Choosing moments to bound the energy of an acyclic C₁₁H₁₃ cation in the Hubbard model

The neutral parent is C₁₁H₁₃, with the SMILES [CH2]C(=C)C=CC(=C)C=C([CH2])[CH2]. Its 11 carbons, numbered in that order, have one π orbital each, and the 10 bonds are 1–2–3, 4–5–6–7, 8–9–10, 2–4, 6–8 and 9–11. The Hamiltonian is H = −t Σ hᵢⱼ + U Σ nᵢ↑nᵢ↓, where hᵢⱼ = Σσ (c†ᵢσ cⱼσ + h.c.) hops along a bond. Here t = 1 and U = 4, so energies are in units of t.

E₀ is the lowest energy of this finite lattice model with 10 π electrons. Which of 10 families of constraints raise a lower bound on it most cheaply?

Bounds are rounded outwards (lower ones down, upper ones up), and in the table of candidates, shares between 1.5% and 2% are rounded down. Unless stated otherwise, gaps and percentages come from the printed numbers.

The Hückel levels are ±2.092, ±1.809, ±1.414, ±0.591 and 0 (three times), so 10 free electrons leave an open shell, with two in the three orbitals at 0, at a total of −11.81. With the interaction, the best determinant found, with Sᶻ = 2, gives E₀ ≤ −5.444, and a Lanczos vector of spin 1 over 213,444 determinants gives E₀ ≤ −6.534. Their difference, 1.090, serves as the correlation energy.

A ground state makes the matrix ⟨A†B⟩ positive semidefinite for A, B in any list of operators, and has ⟨A†(Σnᵢ − 10)⟩ = 0, so the least ⟨H⟩ under these conditions is a lower bound. The first list has 1, cᵢσ, nᵢ, nᵢ↑nᵢ↓, cᵢ↑cᵢ↓, the spins Sᵢ and their adjoints. Averaging over spin rotations and the four permutations of the atoms that preserve H leaves 282 unknown moments, and the bound is −11.813, which up to rounding is no better than dropping the interaction. No state has the optimal moments found. They make atom 2 empty, single and double with probabilities p₀ = 0.0002, p₁ = 0.9998 and p₂ = 0.0000, for which Cauchy–Schwarz limits √(⟨h₁₂⟩² + ⟨h₂₃⟩² + ⟨h₂₄⟩²) to √(8p₁)(√p₀ + √p₂) = 0.04, yet they have √(1.293² + 1.293² + 0.803²) = 2.00.

At atom 2 the equations of motion are
  [c₂↑, H] = −c₁↑ − c₃↑ − c₄↑ + 4n₂↓c₂↑,
  [n₂↓c₂↑, H] = 4n₂↓c₂↑ − (n₂↓c₁↑ − S⁻₂c₁↓ + c†₁↓c₂↑c₂↓) − (n₂↓c₃↑ − S⁻₂c₃↓ + c†₃↓c₂↑c₂↓) − (n₂↓c₄↑ − S⁻₂c₄↓ + c†₄↓c₂↑c₂↓).
They suggest some of these 10 candidates, each taken together with adjoints, spin-rotated images and i ↔ j:
- Hubbard operators: nᵢ↓cᵢ↑ on the 11 atoms
- bond hops: c†ᵢσ cⱼσ′ on the 10 bonds
- bond pairs: cᵢσ cⱼσ′ on the 10 bonds
- spin-dressed electrons: Sᶻᵢcⱼ↑ + S⁻ᵢcⱼ↓ on the 10 bonds
- pair-dressed holes: c†ⱼ↓cᵢ↑cᵢ↓ on the 10 bonds
- exchange operators: Sᵢ·Sⱼ on the 10 bonds
- spin twists: Sᵢ×Sⱼ on the 10 bonds
- distant charge dressings: nᵢcₖ↑ on the 12 pairs i, k two bonds apart
- distant pair dressings: c†ₖ↓cᵢ↑cᵢ↓ on the 12 pairs i, k two bonds apart
- three-site operators: the spin-½ parts of c†cc, one factor per atom, on the 12 connected triples

Each round tries every candidate left. The table gives the share of the remaining gap that it closes, and in brackets the moments that it adds. Of those that close at least 2% and a third of the round's largest share, the best per added moment is kept. A row ends when its family is kept, and too large means over 3500 moments. Nothing tried in round 5 reaches 2%, so we stop there. Figures for sets whose bounds aren't printed use unrounded values.

candidate | round 1 | round 2 | round 3 | round 4 | round 5
Hubbard operators | 74% (112)
bond hops | 71% (300) | 12% (284) | 7% (256) | 3% (134)
bond pairs | 35% (134) | 0% (118) | <0.1% (108) | 1% (54) | 1% (54)
spin-dressed electrons | 0% (250) | 50% (342)
pair-dressed holes | 46% (234) | 5% (334) | 10% (502) | too large | too large
exchange operators | 0% (146) | 0% (146) | 0.1% (146) | 0.1% (128) | 0.4% (154)
spin twists | 0% (30) | 0% (30) | 4% (30) | 0% (30) | 0.1% (56)
distant charge dressings | 0% (300) | 9% (392) | 1.9% (637) | too large | too large
distant pair dressings | 0.1% (283) | 5% (397) | 6% (608) | too large | too large
three-site operators | 0% (1472) | 7% (1842) | 33% (2455)

round | added | moments | largest block | seconds for the kept set | E₀ ≥ | gap/correlation energy
1 | Hubbard operators | 394 | 18 | 0.2 | −7.914 | 127%
2 | spin-dressed electrons | 736 | 34 | 0.7 | −7.222 | 63%
3 | three-site operators | 3191 | 88 | 31 | −6.996 | 42%
4 | bond hops | 3325 | 88 | 27 | −6.982 | 41%

The spin-dressed electrons work together with the Hubbard operators: they raise the bound by under 0.001 in round 1, but by 0.692 in round 2. Once the Hubbard operators are in, the gain from bond hops falls from 3.747 to 0.161. Leaving one family out of the final set multiplies its gap by 2.3 (Hubbard operators), 2.0 (spin-dressed electrons), 1.43 (three-site operators) and 1.03 (bond hops).

Here are some uncertified moments of the optima found, beside the symmetry-averaged trial state's. Spin correlations are left out where the energy needn't fix them yet.

moment | round 1 | round 2 | round 4 | trial state
⟨n₁⟩ | 0.943 | 0.929 | 0.930 | 0.988
⟨n₂⟩ | 0.870 | 0.884 | 0.907 | 0.980
⟨n₄⟩ | 0.887 | 0.917 | 0.911 | 0.935
⟨n₅⟩ | 0.892 | 0.915 | 0.909 | 0.947
⟨n₆⟩ | 0.873 | 0.877 | 0.882 | 0.830
⟨n₇⟩ | 0.945 | 0.925 | 0.921 | 0.846
⟨n₈⟩ | 0.892 | 0.878 | 0.867 | 0.746
⟨n₁↑n₁↓⟩ | 0.027 | 0.036 | 0.038 | 0.053
⟨n₂↑n₂↓⟩ | 0.090 | 0.086 | 0.093 | 0.115
⟨n₄↑n₄↓⟩ | 0.050 | 0.074 | 0.075 | 0.084
⟨n₅↑n₅↓⟩ | 0.053 | 0.073 | 0.074 | 0.092
⟨n₆↑n₆↓⟩ | 0.084 | 0.085 | 0.089 | 0.089
⟨n₇↑n₇↓⟩ | 0.030 | 0.037 | 0.036 | 0.030
⟨n₈↑n₈↓⟩ | 0.037 | 0.054 | 0.058 | 0.051
⟨h₁₂⟩ | 1.066 | 1.006 | 0.971 | 0.979
⟨h₂₄⟩ | 0.862 | 0.859 | 0.862 | 0.703
⟨h₄₅⟩ | 1.157 | 1.187 | 1.176 | 1.252
⟨h₅₆⟩ | 0.880 | 0.849 | 0.855 | 0.780
⟨h₆₇⟩ | 1.095 | 1.041 | 1.006 | 1.030
⟨h₆₈⟩ | 0.943 | 0.946 | 0.952 | 0.967
⟨h₈₉⟩ | 0.904 | 0.911 | 0.936 | 0.954
⟨S₁·S₂⟩ | – | −0.306 | −0.275 | −0.331
⟨S₂·S₄⟩ | – | −0.213 | −0.183 | −0.139
⟨S₄·S₅⟩ | – | −0.399 | −0.364 | −0.434
⟨S₅·S₆⟩ | – | −0.213 | −0.173 | −0.125
⟨S₆·S₇⟩ | – | −0.325 | −0.290 | −0.251
⟨S₆·S₈⟩ | – | −0.250 | −0.202 | −0.145

With the multipliers checked in interval arithmetic, the families kept give −6.982 ≤ E₀ ≤ −6.534. For other values of U, here is the bracket with the first list and Hubbard operators, and the share of it that one more family closes. Families that would need 1800 moments or more in the original model are left out.

U | 1 | 2 | 8 | 16
E₀ ≤ | −9.948 | −8.493 | −4.673 | −3.443
E₀ ≥ | −10.389 | −9.327 | −6.463 | −5.353
bond hops | 14% | 12% | 7% | 3%
bond pairs | 0% | 0% | 0% | 0%
spin-dressed electrons | 55% | 52% | 51% | 53%
pair-dressed holes | 10% | 7% | 4% | 3%
exchange operators | 0% | 0% | 0% | 0%
spin twists | 0% | 0% | 0% | 0%
distant charge dressings | 18% | 13% | 8% | 12%
distant pair dressings | 18% | 9% | 3% | 2%